A donor off centre in a square quantum well in a magnetic field

An electron between hard walls at z = 0 and 1 has H = ½(p + A)² − 1/r, with r measured from z = 0.375 on the axis, and A = 0.25(−y, x), in effective atomic units. In the continuum, enclose E, the lowest level with L_z = 0, measured from ½π² + 0.25.

Bounds are rounded outwards (lower ones down, upper ones up), with the costs Δ rounded down, and θ and the lowest K up. Percentages come from the printed bounds, and the one after “at most” is rounded up.

With ρ the distance in the plane, 1/r ≤ 1/ρ, and dropping the diamagnetic term gives the two-dimensional level n = 1/2, E ≥ −2 − 0.25, the last term being B(L_z − 1)/2.

Subband n is sin(nπz). The next six subbands, 2, 3, 4, 5, 6 and 7, cost 3, 8, 15, 24, 35 and 48 times ½π² more than the lowest, or at least Δ = 14.8, 39.4, 74, 118, 172 and 236. Hydrogen's ground state and the diamagnetic inequality give ⟨1/r⟩ ≤ √(2⟨K⟩) for the whole kinetic energy K. The ratio of that bound to K's excess over the threshold falls as K grows. So in the higher subbands it is greatest at their lowest K, about 20, where it's √40/14.8 ≤ θ = 0.43. So 0.57Δ is left after the attraction. Let V(ρ) be the elements of 1/r from the lowest subband, with V₁ the diagonal one. Keeping that subband alone, the planar well of depth V₁ bounds E from above. Completing a square with each higher subband's remaining cost gives the deeper well W = V₁ + ΣV²/(0.57Δ), which bounds it from below. The table shows three of the V. Its W sums five, unrounded, and charges the rest of the variance to the sixth Δ.
ρ | 1/ρ | V₁ | V to 2 | V to 3 | V to 4 | variance of 1/r | W | 0.72/ρ + 0.46 + 0.03125ρ²
0.04 | 25.0 | 8.71 | 3.7 | −2.3 | −3.5 | 42 | 11.0 | 18.5
0.06 | 16.7 | 7.38 | 2.8 | −1.8 | −2.4 | 20 | 8.62 | 12.5
0.09 | 11.1 | 6.10 | 2.0 | −1.3 | −1.4 | 8.1 | 6.68 | 8.46
0.1 | 10.0 | 5.77 | 1.8 | −1.2 | −1.2 | 6.3 | 6.24 | 7.66
0.2 | 5.00 | 3.80 | 0.73 | −0.51 | −0.31 | 0.89 | 3.88 | 4.06
0.3 | 3.33 | 2.83 | 0.36 | −0.27 | −0.098 | 0.21 | 2.85 | 2.86
0.5 | 2.00 | 1.85 | 0.12 | −0.095 | −0.013 | 0.024 | 1.86 | 1.91
0.8 | 1.25 | 1.21 | 0.037 | −0.030 | −4.0e-4 | 0.0022 | 1.21 | 1.38
1 | 1.00 | 0.978 | 0.020 | −0.016 | 3.6e-4 | 6.7e-4 | 0.978 | 1.21
2 | 0.500 | 0.497 | 0.0027 | −0.0023 | 1.7e-4 | 1.3e-5 | 0.497 | 0.945
The last column is proved to exceed W, so E ≥ −0.25 − 0.46 − 0.72²/(2·0.5²) ≥ −1.75. The mean squared separation along z is 1·(19/192 − 0.5/π²) ≈ 0.048298, so far out V₁ ≈ 1/ρ − 0.0241/ρ³.

Fine staircases put V₁'s level between −1.3360 and −1.3297, so E ≤ −1.3297. All the V² add up to the variance of 1/r in the lowest subband, so W's sum can stop after a few terms, with the remainder charged to the next Δ:
terms | next Δ | lower | gap/binding | seconds
0 | 14.8 | −1.4775 | 11% | 0.6
1 | 39.4 | −1.4119 | 6.2% | 0.6
2 | 74 | −1.3983 | 5.2% | 0.5
3 | 118 | −1.3949 | 4.9% | 0.6
5 | 236 | −1.3924 | 4.7% | 0.6
So one subband misses at most 4.8% of the binding energy, which is taken at the upper bound. The staircases' own error is 10% of the last gap.

The one-subband state has ⟨ρ⟩ ≈ 0.751 and ⟨V₁⟩ ≈ 1.86, and ⟨V²⟩/Δ is 0.32/14.8 ≈ 0.022 for 2, 0.13/39.4 ≈ 0.0033 for 3, 0.22/74 ≈ 0.0030 for 4, 0.014/118 ≈ 1.2e-4 for 5 and 0.052/172 ≈ 3.0e-4 for 6 (uncertified).

Scaling the whole geometry, with each E measured from its own subband:
width | θ | lower | upper | gap/binding
0.3 | 0.13 | −1.77161 | −1.76200 | 0.55%
0.6 | 0.26 | −1.5520 | −1.5264 | 1.7%
0.8 | 0.35 | −1.4586 | −1.4172 | 2.9%
1 | 0.43 | −1.3924 | −1.3297 | 4.7%
1.2 | 0.52 | −1.3528 | −1.2573 | 7.6%